Casimir bounds for spins 5/2 on a 15-site fragment of the honeycomb lattice

All 15 sites have spin s = 5/2. H = Σ J Sᵢ·Sⱼ over 17 bonds:
J = 1 on 1–2, 1–4, 2–5, 3–4, 3–7, 4–8, 5–6, 5–9, 7–10, 8–9, 8–11, 9–12, 10–11, 11–14, 12–13, 12–15, 14–15
Bound E₀, the lowest of its 4.7×10¹¹ energies, by splitting H into solvable pieces.

Bounds, including those in the coupled state's steps, are rounded outwards (lower ones down, upper ones up). Gaps, the slack and its shares come from the printed numbers.

If H is a sum of pieces, E₀ is at least the sum of their lowest eigenvalues. S(A) sums the spins on the sites A, so S(A)² = Σ s(s+1) + 2Σ Sᵢ·Sⱼ. Two such spins of sizes a and b, coupled to c (written a ⊗ b → c), have S(A)·S(B) = [c(c+1) − a(a+1) − b(b+1)]/2. Images are under (1 14)(2 15)(3 10)(4 11)(5 12)(6 13).

Minimizing each bond, E₀ ≥ −17×(5/2)×(5/2 + 1) = −148.75. That would need S₄·S(1,3,8) = −3×8.75 = −26.25, below its minimum −21.25.

A star is a site with some of its neighbours. A linear program shares the couplings among stars:
  S₅·S(2,6,9) ≥ −(5/2)×(15/2 + 1) = −21.25; likewise S₁₂·S(9,13,15)
  S₈·S(4,9,11) ≥ −(5/2)×(15/2 + 1) = −21.25
  S₁·S(2,4) ≥ −(5/2)×(5 + 1) = −15; likewise S₁₄·S(11,15)
  S₃·S(4,7) ≥ −(5/2)×(5 + 1) = −15; likewise S₁₀·S(7,11)
So E₀ ≥ −2×21.25 − 21.25 − 2×15 − 2×15 = −123.75.

Any state's mean energy bounds E₀ from above. A collinear state with 2, 4, 6, 7, 9, 11, 13, 15 down satisfies every bond and gives −17×6.25 = −106.25. In a coupled state Sᵢ acts as gᵢS(A) (projection theorem), with g = 1 at first. Joining A to B adds the energy K times the product S(A)·S(B), where K = Σ J gᵢgⱼ over the bonds between them:
  Align S(2,6,9) to 15/2: g = 1/3.
  Align S(8,10,14) to 15/2: g = 1/3.
  Align S(13,15) to 5: g = 1/2.
  S(2,6,9) with S₅, 15/2 ⊗ 5/2 → 5: product (30 − 63.75 − 8.75)/2 = −21.25, K = 3×1×(1/3) = 1, energy −21.25; g scales by (63.75 − 21.25)/30 = 17/12 and −5/12.
  S(2,5,6,9) with S(13,15), 5 ⊗ 5 → 10: product (110 − 30 − 30)/2 = 25, K = 0, energy 0; g scales by 1/2 and 1/2.
  S(2,5,6,9,13,15) with S₁₂, 10 ⊗ 5/2 → 15/2: product (63.75 − 110 − 8.75)/2 = −27.5, K = 1×(17/72) + 2×1×(1/4) = 53/72, energy −2915/144; g scales by (110 − 27.5)/63.75 = 22/17 and −5/17.
  S(2,5,6,9,12,13,15) with S₄, 15/2 ⊗ 5/2 → 10: product (110 − 63.75 − 8.75)/2 = 18.75, K = 0, energy 0; g scales by (63.75 + 18.75)/110 = 3/4 and 1/4.
  S₁ with S(2,4,5,6,9,12,13,15), 5/2 ⊗ 10 → 15/2: product (63.75 − 8.75 − 110)/2 = −27.5, K = 1×(11/48) + 1×(1/4) = 23/48, energy −1265/96; g scales by (8.75 − 27.5)/63.75 = −5/17 and 22/17.
  S(8,10,14) with S₁₁, 15/2 ⊗ 5/2 → 5: product (30 − 63.75 − 8.75)/2 = −21.25, K = 3×1×(1/3) = 1, energy −21.25; g scales by (63.75 − 21.25)/30 = 17/12 and −5/12.
  S(1,2,4,5,6,9,12,13,15) with S₇, 15/2 ⊗ 5/2 → 10: product (110 − 63.75 − 8.75)/2 = 18.75, K = 0, energy 0; g scales by (63.75 + 18.75)/110 = 3/4 and 1/4.
  S(1,2,4,5,6,7,9,12,13,15) with S(8,10,11,14), 10 ⊗ 5 → 5: product (30 − 110 − 30)/2 = −55, K = 1×(33/136)×(17/36) + 1×(1/4)×(17/36) + 1×(121/544)×(17/36) + 1×(1089/4624)×(17/36) > 0.44888, energy < −24.688; g scales by (110 − 55)/30 = 11/6 and −5/6.
  S(1,2,4…15) with S₃, 5 ⊗ 5/2 → 5/2: product (8.75 − 30 − 8.75)/2 = −15, K = 1×(121/272) + 1×(11/24) = 737/816, energy −3685/272.
So E₀ ≤ −2×21.25 − 2915/144 − 1265/96 − 24.688 − 3685/272 < −114.15, with S = 5/2.

method | certified E₀ | relative gap to −118.84
17 bonds | ≥ −148.75 | 25%
+ 31 stars | ≥ −123.75 | 4.1%
+ mixtures of S(A)², S(B)², S(A)·S(B) on pairs, ≤ 6 connected sites, stars or bicliques (3 s) | ≥ −123.75 | 4.1%
SDP, ⟨O†O⟩ ≥ 0 for O linear in the spins (57 moments, <0.1 s) | ≥ −148.76 | 25%
SDP, O quadratic (2886 moments, 14 s) | ≥ −119.12 | 0.24%
collinear | ≤ −106.25 | 11%
coupled | ≤ −114.15 | 3.9%
matrix-product state (80 multiplets kept, S = 5/2, 8 s) | ≤ −118.84 | 0

Uncertified ⟨Sᵢ·Sⱼ⟩, averaged over images, in the matrix-product state (coupled state in brackets): −7.40 (−6.21) on 1–2, −6.89 (−6.98) on 1–4, −6.83 (−6.98) on 2–5, −6.95 (−6.88) on 3–4, −7.29 (−6.68) on 3–7, −6.70 (−6.69) on 4–8, −7.32 (−6.98) on 5–6, −6.61 (−6.79) on 5–9, −6.86 (−5.78) on 8–9. The last split's slack, −118.84 + 123.75 = 4.91, divides among its pieces by how far their means in that state (from unrounded correlations) exceed their minima:
piece | mean | minimum | share with images
S₃·S(4,7) | −14.24 | −15 | 31%
S₁·S(2,4) | −14.29 | −15 | 29%
S₅·S(2,6,9) | −20.76 | −21.25 | 20%
S₈·S(4,9,11) | −20.27 | −21.25 | 20%